Entropy of a four-state model with exclusions up to second neighbours on the square lattice

Each site of the infinite square lattice is in one of the states a, b, c, d. Nearest neighbours may not form the pairs ad, bb, cc, cd or dd, and diagonal neighbours may not form the pairs aa, ad, bc, bd or cc, in either order. All allowed configurations have weight 1. Bound κ = lim Z^(1/N), where Z sums these weights on a rectangle of N sites with free boundaries. The entropy per site is ln κ.

Bounds are rounded outwards (lower ones down, upper ones up), and the gaps between them come from the printed numbers.

Let λₙ and μₙ be the growth factors of Z per row on an open strip and on a cylinder, with rows of n sites. Building Z column by column instead uses a matrix S that is symmetric, because the weights are mirror symmetric. Rayleigh's principle for S, with half of a strip as trial vector, gives κ^(n−m) ≥ λₙ/λₘ for odd m < n, and tr Sⁿ gives κⁿ ≤ μₙ for even n (Calkin–Wilf).

Each growth factor is the top eigenvalue of a transfer matrix T. Rows equivalent under spatial symmetry form one class, as do those joined by a slash, which continue alike. Entry (i, j) sums the weights of all rows of class j that can follow one of class i. Rows that are forbidden, or that nothing can follow, are left out.

Strip of 1, on a, b, c, d: T = [1 1 1 0; 1 0 1 1; 1 1 0 0; 0 1 0 0] has the characteristic factor x⁴ − x³ − 4x² + 1, so λ₁ ≈ 2.5231.
Strip of 2, on aa, ab, ac, bc, bd: T = [0 0 0 2 0; 0 0 1 1 0; 0 1 0 0 0; 1 1 0 0 1; 0 0 0 1 1] has the characteristic factor x³ − 2x² − x + 1, so λ₂ ≈ 2.2470. Closing it changes nothing, so μ₂ = λ₂.
Strip of 3, on aaa, aab, aba, abd, aca, acb, bab, bac, bcb, bdb, cac, cbc, cbd, dbd: T = [0 0 0 0 0 0 0 0 1 0 0 1 0 0; 0 0 0 0 0 0 0 0 0 0 0 1 0 0; 0 0 0 0 1 2 0 0 1 0 0 0 0 0; 0 0 0 0 0 1 0 0 1 0 0 0 0 0; 0 0 1 0 0 0 0 0 0 0 0 0 0 0; 0 0 1 1 0 0 0 0 0 0 0 0 0 0; 0 0 0 0 0 0 0 0 0 0 1 1 0 0; 0 0 0 0 0 0 0 1 0 0 0 0 0 0; 1 0 1 2 0 0 0 0 0 0 0 0 0 1; 0 0 0 0 0 0 0 0 0 0 0 1 2 1; 0 0 0 0 0 0 1 0 0 0 0 0 0 0; 1 2 0 0 0 0 1 0 0 1 0 0 0 0; 0 0 0 0 0 0 0 0 0 1 0 0 0 0; 0 0 0 0 0 0 0 0 1 1 0 0 0 0], so λ₃ ≈ 2.8599.
Strip of 4, on aaaa, aaab/aabd, aaba, abab, abac, abdb, acab, acac, acbc, acbd, babd, bacb, bcac, bcbc, bcbd, bdbc, bdbd, cabd: T = [0 0 0 0 0 0 0 0 0 0 0 0 0 2 0 0 0 0; 0 0 0 0 0 0 0 0 0 0 0 0 0 1 0 0 0 0; 0 0 0 0 0 0 0 0 1 0 0 0 0 1 0 0 0 0; 0 0 0 0 0 0 0 1 1 0 0 0 1 1 0 0 0 0; 0 0 0 0 0 0 1 0 0 0 0 1 0 0 0 0 0 0; 0 0 0 0 0 0 0 0 1 1 0 0 0 1 1 0 0 0; 0 0 0 0 1 0 0 0 0 0 0 0 0 0 0 0 0 0; 0 0 0 1 0 0 0 0 0 0 0 0 0 0 0 0 0 0; 0 0 1 1 0 1 0 0 0 0 0 0 0 0 0 0 0 0; 0 0 0 0 0 1 0 0 0 0 0 0 0 0 0 0 0 0; 0 0 0 0 0 0 0 0 0 0 0 0 1 1 0 0 0 0; 0 0 0 0 1 0 0 0 0 0 0 0 0 0 0 0 0 1; 0 0 0 1 0 0 0 0 0 0 1 0 0 0 0 0 0 0; 1 2 1 1 0 1 0 0 0 0 1 0 0 0 0 0 1 0; 0 0 0 0 0 1 0 0 0 0 0 0 0 0 0 0 1 0; 0 0 0 0 0 0 0 0 0 0 0 0 0 0 0 1 1 0; 0 0 0 0 0 0 0 0 0 0 0 0 0 1 1 1 1 0; 0 0 0 0 0 0 0 0 0 0 0 1 0 0 0 0 0 0], so λ₄ ≈ 3.5369.
Cylinder of 4, on aaaa, aaab, abab, abac, abdb, acac, acbc, bcbc, bcbd, bdbd: T = [0 0 0 0 0 0 0 2 0 0; 0 0 0 0 0 0 0 1 0 0; 0 0 0 0 0 1 2 1 0 0; 0 0 0 1 0 0 0 0 0 0; 0 0 0 0 0 0 1 1 0 0; 0 0 1 0 0 0 0 0 0 0; 0 0 1 0 1 0 0 0 0 0; 1 2 1 0 2 0 0 0 0 1; 0 0 0 0 0 0 0 0 0 1; 0 0 0 0 0 0 0 1 2 1] has the characteristic factor x⁸ − x⁷ − 14x⁶ + 11x⁵ + 46x⁴ − 20x³ − 45x² + 4x + 8, so μ₄ ≈ 3.2192.

Each eigenvalue lies between a Rayleigh quotient and the largest ratio (Tv)ᵢ/vᵢ of a positive vector (Collatz–Wielandt), and what follows uses those enclosures unrounded, or the exact values. The table takes the best m, and gives the least gap so far in ln κ over the entropy, Δ ≈ 0.270 per site.
n | m | κ ≥ | κ ≤ | gap/Δ | time
2 | 1 | 0.8905 | 1.4990 | 193% | <0.01 s
3 | 1 | 1.0646 | – | 127% | <0.01 s
4 | 3 | 1.2367 | 1.3395 | 30% | <0.01 s
5 | 3 | 1.2857 | – | 15% | <0.01 s
6 | 3 | 1.2715 | 1.3157 | 8.5% | 0.04 s
7 | 5 | 1.3066 | – | 2.6% | 0.04 s
8 | 3 | 1.2840 | 1.3114 | 1.4% | 1 s
9 | 7 | 1.3096 | – | 0.51% | 1 s

Parity matters here: λ₅/λ₄ = 1.337 exceeds κ and μ₃ = 0. The trial vector may also weight the states a, b, c, d along each side of the strip: (0, 4, 4, 1) lifts √(λ₃/λ₁) from 1.0646 to 1.2747, and (1, 2, 50, 7) lifts √(λ₅/λ₃) from 1.2857 to 1.3097.

Altogether 1.3097 ≤ κ ≤ 1.3114, so 0.2697 ≤ ln κ ≤ 0.2711. With activities exp(∓0.1) for state a, μ₈ gives κ ≤ 1.2818 and κ ≤ 1.3458. By convexity, with κ ≥ 1.3097, its share ρ of the sites obeys 0.215 ≤ ρ ≤ 0.272.